Certified bond orders and charges of a C₁₁H₁₁ anion with one pentagon in the Hubbard model

The neutral parent is C₁₁H₁₁, with the SMILES [CH2]C=C(C=C)C=C1C=CC=C1. Its 11 carbons, numbered in that order, have one π orbital each, and the 11 bonds are 1–2–3–4–5, 6–7–8–9–10–11, 3–6 and 7–11. The Hamiltonian is H = −t Σ hᵢⱼ + U Σ nᵢ↑nᵢ↓, where hᵢⱼ = Σσ (c†ᵢσ cⱼσ + h.c.) hops along a bond. Here t = 1 and U = 2, so energies are in units of t.

Consider the lowest state of this finite lattice model with 12 π electrons and total spin S = Sᶻ = 0, or the equal mixture if there are several. We bound its expectation values of 12 local operators X, such as h₁₂, n₈, n₁↑n₁↓ and S₁·S₂. A bond's order is ⟨hᵢⱼ⟩/2.

Bounds are rounded outwards (lower ones down, upper ones up). Ratios and percentages come from the printed numbers.

The Hückel levels are −2.214, −1.861, −1 (twice), −0.618, −0.254, 0.539, 1, 1.618, 1.675 and 2.115, so 12 free electrons close a shell below a gap of 0.793. Atom by atom, the frontier orbitals are (0.43, 0.11, −0.40, 0.11, 0.43, −0.32, 0.32, 0.20, −0.27, −0.27, 0.20) at −0.254 and (0.39, −0.21, −0.27, −0.21, 0.39, 0.57, −0.03, −0.27, 0.18, 0.18, −0.27) at 0.539. A Lanczos vector of spin 0 over 213,444 determinants shows that the lowest singlet has ⟨H⟩ ≤ −8.1273, against −7.3344 for the best determinant found, a correlation energy of 0.7929. So that singlet's ⟨X⟩ lies between the least and greatest values over all moments that obey its ceiling on ⟨H⟩, make ⟨A†B⟩ a positive semidefinite matrix, and have ⟨A†Z⟩ = 0 for Z = Σnᵢ − 12 and the total Sᶻ and S⁺. They are also invariant under spin rotations and the four permutations of the atoms that preserve H. A and B run over 1, cᵢσ, nᵢ, nᵢ↑nᵢ↓, cᵢ↑cᵢ↓ and the spins Sᵢ and the families below, together with adjoints, spin-rotated images and i ↔ j.

level | added | moments | ⟨H⟩ ≥ | room under the ceiling | room/correlation energy | seconds for all X
1 | nᵢ↓cᵢ↑ on the 11 atoms | 276 | −8.5597 | 0.4324 | 55% | 4.3
2 | Sᶻᵢcⱼ↑ + S⁻ᵢcⱼ↓ on the 11 bonds | 532 | −8.3117 | 0.1844 | 23% | 12
3 | Sᶻᵢcₖ↑ + S⁻ᵢcₖ↓ on the 13 pairs i, k two bonds apart; c†ⱼ↓cᵢ↑cᵢ↓ on the 11 bonds; c†ᵢσ cⱼσ′ and cᵢσ cⱼσ′ on the 11 bonds | 1714 | −8.1952 | 0.0679 | 8.6% | 130
4 | stationarity conditions, ⟨[H, A†B]⟩ = 0, true of any eigenstate, for A and B of the form cᵢ↑ or nᵢ↓cᵢ↑ | 1773 | −8.1925 | 0.0652 | 8.2% | 130

Each end of each interval on ⟨X⟩ has its own verified certificate.

X | free electrons | level 1 | level 2 | level 3 | level 4 | symmetry-averaged trial state
h₁₂ | 1.776 | [0.96, 1.90] | [1.23, 1.83] | [1.398, 1.759] | [1.498, 1.674] | 1.626
h₂₃ | 0.874 | [0.36, 1.30] | [0.52, 1.17] | [0.635, 1.046] | [0.732, 0.951] | 0.822
h₃₆ | 1.407 | [0.25, 1.78] | [0.71, 1.65] | [1.001, 1.551] | [1.117, 1.441] | 1.343
h₆₇ | 0.987 | [0.11, 1.66] | [0.43, 1.46] | [0.643, 1.269] | [0.780, 1.129] | 0.940
h₇₈ | 1.117 | [0.50, 1.36] | [0.73, 1.29] | [0.873, 1.210] | [0.955, 1.138] | 1.074
h₁₂ − h₂₃ | 0.902 | [−0.22, 1.46] | [0.14, 1.24] | [0.398, 1.085] | [0.554, 0.938] | 0.804
n₆ | 0.954 | [0.59, 1.56] | [0.73, 1.34] | [0.838, 1.206] | [0.952, 1.097] | 1.014
n₈ | 1.177 | [0.82, 1.45] | [0.95, 1.36] | [1.039, 1.285] | [1.116, 1.203] | 1.165
n₁↑n₁↓ | 0.289 | [0.01, 0.44] | [0.04, 0.33] | [0.088, 0.256] | [0.133, 0.203] | 0.165
n₇↑n₇↓ | 0.326 | [0.01, 0.59] | [0.09, 0.49] | [0.167, 0.405] | [0.231, 0.330] | 0.288
S₁·S₂ | −0.296 | [−0.66, 0.66] | [−0.55, −0.28] | [−0.504, −0.346] | [−0.460, −0.387] | −0.436
S₂·S₃ | −0.072 | [−0.63, 0.63] | [−0.31, 0.01] | [−0.194, −0.038] | [−0.174, −0.050] | −0.099

Level 2 proves that bond 1–2 has a higher order than 2–3. Level 3 proves that the interaction lowers ⟨n₁↑n₁↓⟩, that the interaction lowers ⟨S₁·S₂⟩ and that atom 8 has a negative π charge. No level proves that atom 6 has a negative π charge, as in the trial state. Subtracting level 4's intervals of h₁₂ and h₂₃ would give [0.547, 0.942], 1.03 times as wide as bounding the difference itself. Stationarity narrows the intervals by 21% for S₂·S₃ up to 65% for n₈.

A worse trial state raises the ceiling. At level 3 the interval for h₂₃ then grows like this:

ceiling raised by | room | interval | width/√room
0 | 0.0679 | [0.635, 1.046] | 1.6
0.07 | 0.1379 | [0.537, 1.118] | 1.6
0.2 | 0.2679 | [0.404, 1.203] | 1.5
1 | 1.0679 | [−0.081, 1.394] | 1.4

From the first row to the third, the width goes as the room to the power 0.48, near the ½ expected if the least energy at fixed ⟨X⟩ is quadratic in ⟨X⟩.